Weighted clusters for the spin-1/2 XXZ model on the anisotropic triangular lattice, J = (1, −1), Δ = 2

Spins 1/2 sit on the infinite anisotropic triangular lattice. Its 2D cell has one site (A), and A(0,1) is A shifted by (0,1) cells. Each cell's three bonds form two symmetry classes:
class 1, J₁ = 1: A–A(0,1), A–A(1,−1) (making a connected net)
class 2, J₂ = −1: A–A(1,0) (making chains)
H = Σ J (SˣᵢSˣⱼ + SʸᵢSʸⱼ + Δ SᶻᵢSᶻⱼ) counts each bond once, with Δ = 2 and ħ = 1. Bound the ground-state energy per site, e.

Bounds are rounded outwards (lower ones down, upper ones up). Gaps and percentages come from the printed numbers.

Let t₁, t₂ be the means of ⟨SˣSˣ + SʸSʸ⟩ over each class and z₁, z₂ those of ⟨SᶻSᶻ⟩ over each class. Then e = 2t₁ − t₂ + 4z₁ − 2z₂. One bond splits by its total Sᶻ, with levels −1, 0, 0.5 in class 1; 0, 1, −0.5 in class 2. Term by term, e ≥ −2 × 1 − 0.5 = −2.5000.

Any state bounds e from above. These repeat a unit along the given cell vectors, perhaps with commuting or disjoint gates on top, so that interval arithmetic can evaluate them on the infinite lattice.
optimized unit | repeated by | e ≤
two unentangled spins | (1,0) (1,−2) | −1.5 + 10⁻⁶
two spins with 6 commuting gates exp(−iθSᶻSᶻ), one a bond, in local axes | (1,0) (1,−2) | −1.5543
one 16-site cluster | (4,−4) (2,2) | −1.5407
one 16-site cluster joined by three 4-site gates | (4,−4) (2,2) | −1.5556

For Anderson's cluster bound, spread one cell's total couplings, 2 for t₁, −1 for t₂, 4 for z₁ and −2 for z₂, over the matching terms in a cluster, to make an operator W. Averaged over its symmetry copies, ⟨W⟩ = e in the ground state, so e ≥ λ for its lowest eigenvalue λ. The weights can be tuned, and other terms added with weights that cancel over equivalent places, since neither changes that average. These are six of 48 clusters tried with tuned weights, each the best trade-off of bound and simplicity in its size range, except IV, picked as a weaker contrast:
I, A with four of its six neighbours: A, A(−1,1), A(0,1), A(−1,0), A(0,−1)
II, A with its six neighbours: A, A(1,0), A(−1,0), A(0,1), A(0,−1), A(1,−1), A(−1,1)
III, a class-2 bond with six of its eight neighbours: A, A(1,0), A(0,1), A(1,−1), A(0,−1), A(1,1), A(−1,1), A(2,−1)
IV, A with two of its six neighbours and six further sites: A, A(1,0), A(−1,0), A(2,0), A(−2,0), A(1,1), A(−1,−1), A(2,−1), A(−2,1)
V, a class-2 bond with six of its eight neighbours and four further sites: A, A(1,0), A(0,1), A(1,−1), A(0,−1), A(1,1), A(−1,1), A(2,−1), A(0,2), A(1,−2), A(−1,2), A(2,−2)
VI, a class-2 bond with its eight neighbours and four further sites: A, A(1,0), A(0,1), A(1,−1), A(−1,0), A(2,0), A(0,−1), A(1,1), A(−1,1), A(2,−1), A(0,2), A(1,−2), A(−1,2), A(2,−2)

The table has certified lower bounds on e, with the number of free weights in brackets. The gap is from a row's best bound to the best trial state's energy, relative to that energy's magnitude, 1.5556.
cluster | sites | bonds by class | equal weights | tuned weights | added pair terms | added four-site terms | gap | seconds
I | 5 | 5+2 | −1.6504 | −1.6234 (10) | none free | −1.6234 (16) | 4.4% | <0.1
II | 7 | 8+4 | −1.6174 | −1.5731 (4) | none free | −1.5726 (7) | 1.1% | 0.2
III | 8 | 8+5 | −1.6030 | −1.5639 (4) | −1.5636 (6) | −1.5622 (19) | 0.42% | 0.5
IV | 9 | 8+4 | −1.6960 | −1.6481 (4) | −1.6360 (8) | −1.6341 (13) | 5.0% | 0.5
V | 12 | 16+7 | −1.5935 | −1.5596 (10) | −1.5578 (20) | not run | 0.14% | 2
VI | 14 | 20+9 | −1.5846 | −1.5578 (14) | −1.5574 (32) | not run | 0.12% | 17
On VI, tuned weights close 92% of the gap from −1.5846 and added pair terms 1.4%. The 8 sites of III beat the 9 of IV by 0.0719.

Number the sites of III from 1 to 8. Each row's terms share its weight evenly.
for | terms | equal weight | mean in a ground state of that W | tuned weight
t₁ | 1–3, 1–4, 2–3, 2–4 | 1 | −0.090 | 0.8
t₁ | 1–5, 1–7, 2–6, 2–8 | 1 | −0.112 | 1.2
t₂ | 1–2 | −0.2 | 0.021 | −1.1
t₂ | 3–6, 3–7, 4–5, 4–8 | −0.8 | 0.012 | 0.1
z₁ | 1–3, 1–4, 2–3, 2–4 | 2 | −0.229 | 1.9
z₁ | 1–5, 1–7, 2–6, 2–8 | 2 | −0.235 | 2.1
z₂ | 1–2 | −0.4 | 0.210 | −3.7
z₂ | 3–6, 3–7, 4–5, 4–8 | −1.6 | 0.235 | 1.7
Equal weights let z₂ be 0.210 on 1–2 but 0.235 on the equivalent 3–6. Tuning gives these two terms the weights −3.7 and 0.43, and both means become 0.234 in a mixture of the tuned W's lowest states. For total Sᶻ = 0, 1, 2, 3, 4, W's lowest levels are −1.5508, −1.5567, −1.5641, −0.4331, 0.5000. With these rounded weights, interval Cholesky factorization proves W ≥ −1.5642, so e ≥ −1.5642. The table's −1.5639 comes from a separate certificate, with the weights tuned to seven decimals.

The best lower bound is the table's entry for VI with added pair terms, whose certificate isn't printed. So −1.5574 ≤ e ≤ −1.5556. Quantum Monte Carlo on 900 sites at temperature 1/40 gives an uncertified −1.5563 ± 0.0002.

Retuning cluster V, without added terms, at other values of Δ gives these bounds, beside its uncertified means:
Δ | e ≥ | t₁ | t₂ | z₁ | z₂
0.5 | −0.8685 | −0.28 | 0.26 | −0.05 | −0.02
1 | −0.9483 | −0.24 | 0.16 | −0.12 | 0.08
1.5 | −1.2146 | −0.10 | 0.03 | −0.22 | 0.21
2.5 | −1.9203 | −0.05 | 0.01 | −0.24 | 0.24
3 | −2.2867 | −0.04 | 0.004 | −0.25 | 0.24
4 | −3.0267 | −0.03 | 0.002 | −0.25 | 0.25
Used as a trial state at another Δ, the original ground state has energy e + (2z₁ − z₂)(Δ − 2), which can't be below that row's bound. Since e ≤ −1.5556, Δ = 2.5 gives 2z₁ − z₂ ≥ (−1.9203 + 1.5556)/0.5 ≥ −0.730 and Δ = 1.5 gives 2z₁ − z₂ ≤ (−1.2146 + 1.5556)/(−0.5) ≤ −0.682.